Three bosons in a tilted lattice of five wells, in one dimension

Three bosons (ħ = m = 1) move in the continuum between hard walls at x = ±5, in the potential v(x) = −0.5 cos(πx) + 0.05x. They have the Gaussian repulsion w(r) = 2 exp(−4r²). E is the lowest level, and E′ the second level.

Bounds, including those on one-particle levels and Onsager's cost, are rounded outwards (lower ones down, upper ones up). Gaps come from the printed numbers.

The lowest one-particle levels are:
orbital | free wavenumber | energy to first order in v | certified at least
1 | (1/10)π | 0.049 + 0 | −0.026
2 | (1/5)π | 0.197 + 0 | 0.175
3 | (3/10)π | 0.444 + 0 | 0.411
4 | (2/5)π | 0.790 + 0 | 0.704
Dropping w gives E ≥ −3 × 0.026 = −0.078.

Onsager: w is positive definite, so the three particles with countercharges 0.3, 0.4 and 0.2 at −3.25, −1 and 1.75 have energy ≥ 0, self-terms included. In place of their repulsion, v gains 0.3w(|x + 3.25|) + 0.4w(|x + 1|) + 0.2w(|x − 1.75|), at a cost of ½(3 + 0.3² + 0.4² + 0.2²)w(0) + 0.12w(2.25) + 0.08w(2.75) + 0.06w(5) ≤ 3.291. The new levels give E ≥ 3 × 0.184 − 3.291 = −2.739, worse than dropping w.

A preliminary trial state gives E ≤ 0.4. Bazley's inequality w ≥ P[P(w + c)⁻¹P]⁻¹P − c holds for any projection P and shift c > 0. If P keeps the orbital products with energy under the cutoff 0.4 + 3c, all others stay at or above 0.4, and a finite matrix gives the bound. Projected singly, the pairs in the orbitals (1,1,1), even or odd under exchange, would trade means for harmonic means:
pair | number | ⟨w⟩ | 1/⟨1/(w + 0.1)⟩ − 0.1
(1,1) even | 3 | 0.346 | 0.045
First order is about −0.078 + 3 × 0.346 ≈ 0.960. The cutoff 0.7 keeps seven states and gives 0.076. The best trial state's main configurations in the first eight orbitals have these uncertified weights.
orbitals | energy | in that matrix's lowest state | in the best trial state
(1,1,1) | −3 × 0.026 = −0.078 | 0.9160 | 0.4276
(1,1,2) | −2 × 0.026 + 0.175 = 0.123 | 0.0608 | 0.2855
(1,1,3) | −2 × 0.026 + 0.411 = 0.359 | 0.0092 | 0.1514
(1,2,2) | −0.026 + 2 × 0.175 = 0.324 | 0.0076 | 0.0384
(2,2,2) | 3 × 0.175 = 0.525 | 0.0003 | 0.0224
(1,2,3) | −0.026 + 0.175 + 0.411 = 0.560 | 0.0020 | 0.0109
(2,3,4) | 0.175 + 0.411 + 0.704 = 1.290 | left out | 0.0093
all others | – | 0.0041 | 0.0545

Rayleigh–Ritz gives upper bounds, and gaps are relative to w's effect, 0.469.
c | cutoff | states | lower | upper | gap | time
0.1 | 0.7 | 7 | 0.07 | 0.52 | 96% | 70 ms
0.3 | 1.3 | 17 | 0.20 | 0.47 | 58% | 70 ms
1 | 3.4 | 58 | 0.335 | 0.410 | 16% | 70 ms
2 | 6.4 | 142 | 0.376 | 0.397 | 4.5% | 90 ms
5 | 15.4 | 509 | 0.3898 | 0.3917 | 0.41% | 0.29 s
10 | 30.4 | 1383 | 0.391070 | 0.391140 | 0.015% | 1.9 s
At the fixed cutoff 15.4, c = 0.25 gives 0.3738, c = 2.5 gives 0.3883, c = 5 gives 0.3898 and c = 5.5 gives only the omitted states' 15.4 − 3 × 5.5 = −1.1. Altogether 0.391070 ≤ E ≤ 0.391140.

The same method encloses the other states.
state | bound without w | main orbitals and weight | lower | upper | minus E
second level | 0.123 | (1,2,2), 24% | 0.622837 | 0.622912 | [0.231697, 0.231842]
third level | 0.324 | (1,2,2), 34% | 0.81854 | 0.81865 | [0.427400, 0.427580]

Other repulsions give:
w | E | E′ − E
0.2 exp(−4r²) | [0.01740, 0.01753] | [0.19531, 0.19557]
0.5 exp(−4r²) | [0.12440, 0.12491] | [0.19622, 0.19731]
exp(−4r²) | [0.2473, 0.2485] | [0.2057, 0.2082]
3 exp(−4r²) | [0.4685, 0.4703] | [0.2530, 0.2570]